Two protons and six neutrons in the 0f7/2 shell with a Gaussian force: bounds on the lowest T = 2 level

Two protons and six neutrons occupy one j = 7/2 orbit, a finite basis of 16 states, as in the simplest model of ⁴⁸Ti on a ⁴⁰Ca core. In MeV,
H = −2 n₀ − 1.83 n₁ − 1.58 n₂ − 1.34 n₃ − 1.17 n₄ − 1.09 n₅ − 1.13 n₆ − 1.62 n₇,
where n_J counts the pairs of angular momentum J = 0, …, 7 (isospin 1 for even J, 0 for odd). The pair energies come, scaled and rounded, from an attraction ∝ exp(−r²/μ²) that is the same in all partial waves, with μ = 1.5 in units of the oscillator length. Bound E, the lowest of the 64 levels with isospin T = 2 and any total spin I.

Bounds are rounded outwards (lower ones down, upper ones up), and the certificate's collected terms down. Gaps and percentages come from the printed numbers.

⟨H⟩ depends only on the mean n_J ≥ 0, so minimizing it under any conditions that every state obeys bounds E from below. There are 8·7/2 = 28 pairs, so E ≥ 28·(−2) = −56. Written as a sum over pairs, T² fixes Y = n₀ + n₂ + n₄ + n₆ at T(T + 1)/2 + 3·8·6/8 = 21. These sum rules give −54.81, at n₀ = 21 and n₁ = 7.

The square of the rank-k multipole operator (k = 1, …, 7) can't be negative. Recoupled into pairs, it is G_k = 8 + 2 Σ R_k(J) n_J ≥ 0, with R_k(J) = −8(−1)^J{7/2 7/2 J; 7/2 7/2 k} (a 6j symbol). The isovector one (k ≥ 1) is G′_k = 24 + 2 (Σ_(J even) − 3 Σ_(J odd)) R_k(J) n_J ≥ 0. The SO(5) quasi-spin Casimir gives n₀ = [(8 − v)(14 − v)/4 + t(t + 1) − 6]/8 at seniority v and reduced isospin t. State counting allows (v, t) = (0, 0), (2, 1), (4, 2), (4, 1) and (4, 0), with n₀ = 11/4, 7/4, 5/4, 3/4 and 1/2, so 1/2 ≤ n₀ ≤ 11/4.

Of these 16 inequalities the minimum violates seven. Each step imposes the violated one that raises the bound most. Only the closest runners-up are named, and bounds come from the unrounded minima.
1. G₇ = 8 − (12870 n₀ − 10010 n₁ + 6006 n₂ − 2730 n₃ + 910 n₄ − 210 n₅ + 30 n₆ − 2 n₇)/6435 is −208/9 there. Imposing G₇ ≥ 0 gives E ≥ −45.65, at n₁ = 7, n₂ ≈ 20.23 and n₆ ≈ 0.766. In its place, G₁ (which was −47) would give −45.80, G′₇ (which was −51) would give −46.25 and G₃ (which was −43) would give −46.50.
2. G′₇ = 24 − (12870 n₀ + 30030 n₁ + 6006 n₂ + 8190 n₃ + 910 n₄ + 630 n₅ + 30 n₆ + 6 n₇)/6435 is −27.6 there. Imposing G′₇ ≥ 0 gives E ≥ −41.38, at n₁ ≈ 2.57, n₂ ≈ 12.82, n₆ ≈ 8.18 and n₇ ≈ 4.43. In its place, G₁ (which was −37) would give −42.12, G₃ (which was −3.4) would give −45.12 and G₆ (which was −10) would give −45.36.
3. G₁ = 8 − (126 n₀ + 118 n₁ + 102 n₂ + 78 n₃ + 46 n₄ + 6 n₅ − 42 n₆ − 98 n₇)/63 is −5.2 there. Imposing G₁ ≥ 0 gives E ≥ −41.16, at n₀ ≈ 2.33, n₁ ≈ 2.57, n₂ ≈ 7.82, n₆ ≈ 10.85 and n₇ ≈ 4.43. In its place, G₄ (which was −3.5) would give −41.28.
4. G₃ = 8 − (462 n₀ + 286 n₁ + 22 n₂ − 186 n₃ − 202 n₄ + 6 n₅ + 238 n₆ − 98 n₇)/231 is −9.9 there. Imposing G₃ ≥ 0 gives E ≥ −40.42, at n₁ = 155/96, n₂ ≈ 10.98, n₄ ≈ 1.62, n₆ = 605/72 and n₇ = 517/96.
5. G′₁ = 24 − (126 n₀ − 354 n₁ + 102 n₂ − 234 n₃ + 46 n₄ − 18 n₅ − 42 n₆ + 294 n₇)/63 is −5.4 there. Imposing G′₁ ≥ 0 gives E ≥ −40.02, at n₁ ≈ 2.01, n₂ ≈ 9.83, n₄ = 91/36, n₆ = 700/81 and n₇ ≈ 4.99. In its place, G₆ (which was −1.9) would give −40.35.
6. G₆ = 8 + (858 n₀ − 286 n₁ − 286 n₂ + 442 n₃ − 286 n₄ + 106 n₅ − 22 n₆ + 2 n₇)/429 is −2.00 there. Imposing G₆ ≥ 0 gives E ≥ −40.01, at n₀ ≈ 0.833, n₁ ≈ 2.01, n₂ ≈ 8.07, n₄ ≈ 3.81, n₆ ≈ 8.28 and n₇ ≈ 4.99. In its place, n₀ ≥ 1/2 would give −40.01.
Now all 16 hold, and G₇ and G′₇ are no longer tight. For a certificate, subtract the conditions with rounded multipliers, collect terms, and give all 28 pairs the lowest coefficient:
H ≥ H − 0.194 G₁ − 0.1776 G₃ − 0.07346 G′₁ − 0.007578 G₆ − 0.5295 (Y − 21)
≥ 6.3230 − 1.6546 n₀ − 1.6545 n₁ − 1.6546 n₂ − 1.5235 n₃ − 1.6545 n₄ − 1.0898 n₅ − 1.6545 n₆ − 1.6544 n₇
≥ 6.3230 − 28·1.6546 ≥ −40.01.
Leaving out one group at a time, the linear program falls to −42.45 without the odd-rank G_k, to −40.35 without the G′_k and by just 0.006 (before rounding) without the even-rank G_k, and can spare seniority.

Trial states in this sector bound E from above. The one of seniority 0, with n_J ≈ 2.75, 0.58, 3.38, 1.36, 6.08, 2.14, 8.79, 2.92, gives E ≤ −37.83. The best T = 2 vector in 72 determinants (20 ms), with n_J ≈ 2.24, 0.79, 4.34, 1.54, 5.72, 1.19, 8.70, 3.47, gives E ≤ −38.30. The best vector's excess of 1.71 MeV over −40.01 comes from the certificate's terms (multiplier times value in the unrounded state), led by 0.5648·1.19 for n₅ (39%), 0.07346·8.43 for G′₁ (36%), 0.1311·1.54 for n₃ (12%), 0.1776·0.851 for G₃ (9%) and 0.007578·6.70 for G₆ (3%). The other 1% is rounding and smaller terms.

For O of the form a†a†a† (T1) or a†a†a (T2), the three-body terms of O†O + OO† ≥ 0 cancel, which leaves 37 matrix conditions on the n_J, of size ≤ 8. Step 6 violates 19, above all T2 at rank 9/2 and isospin 1/2. That one implies 41 n₀ + 28 n₁ − 32 n₂ + 152 n₃ − 6 n₄ + 71 n₅ + 14 n₆ − 51 n₇ ≥ 0, where step 6 has −329, and this cut alone gives −39.69. With all 37, a minimum (uncertified) has n_J ≈ 2.16, 1.04, 4.62, 1.20, 5.68, 1.02, 8.54, 3.74.
conditions | E ≥ | gap | time
sum rules | −54.81 | 821% | <1 ms
linear program | −40.01 | 85% | 2 ms
+ T1 | −38.81 | 25% | 30 ms
+ T2 | −38.61 | 15% | 60 ms
Gaps to the upper bound are shares of the 2.01 MeV of binding below −36.29, the mean energy of all T = 2 states. So −38.61 ≤ E ≤ −38.30 MeV, with the lower bound from the T2 row, whose own certificate isn't printed.

At fixed I, Σ J(J + 1) n_J is fixed too, and each spin gets its own two lower bounds and upper bound. Here are eight of them.
I | levels | linear program | + T1, T2 | E ≤
0 | 3 | −40.01 | −38.60 | −38.30
1 | 2 | −39.97 | −38.18 | −37.06
2 | 8 | −39.93 | −38.50 | −37.97
3 | 6 | −39.86 | −38.12 | −37.38
4 | 10 | −39.76 | −38.37 | −37.62
5 | 7 | −39.64 | −38.17 | −36.94
6 | 9 | −39.49 | −38.07 | −37.40
7 | 5 | −39.31 | −37.65 | −36.67
The lowest T = 2 level lies at or below −38.30. Run on all 13 possible spins, listed or not, the linear program leaves I ≤ 10 for it, the least bound among the rest being −38.29 at I = 11. Adding T1 and T2 leaves I = 0, 2 or 4, the least bound among the rest being −38.18 at I = 1. The least of all the spins' bounds, at I = 0, sharpens the result to E ≥ −38.60 MeV.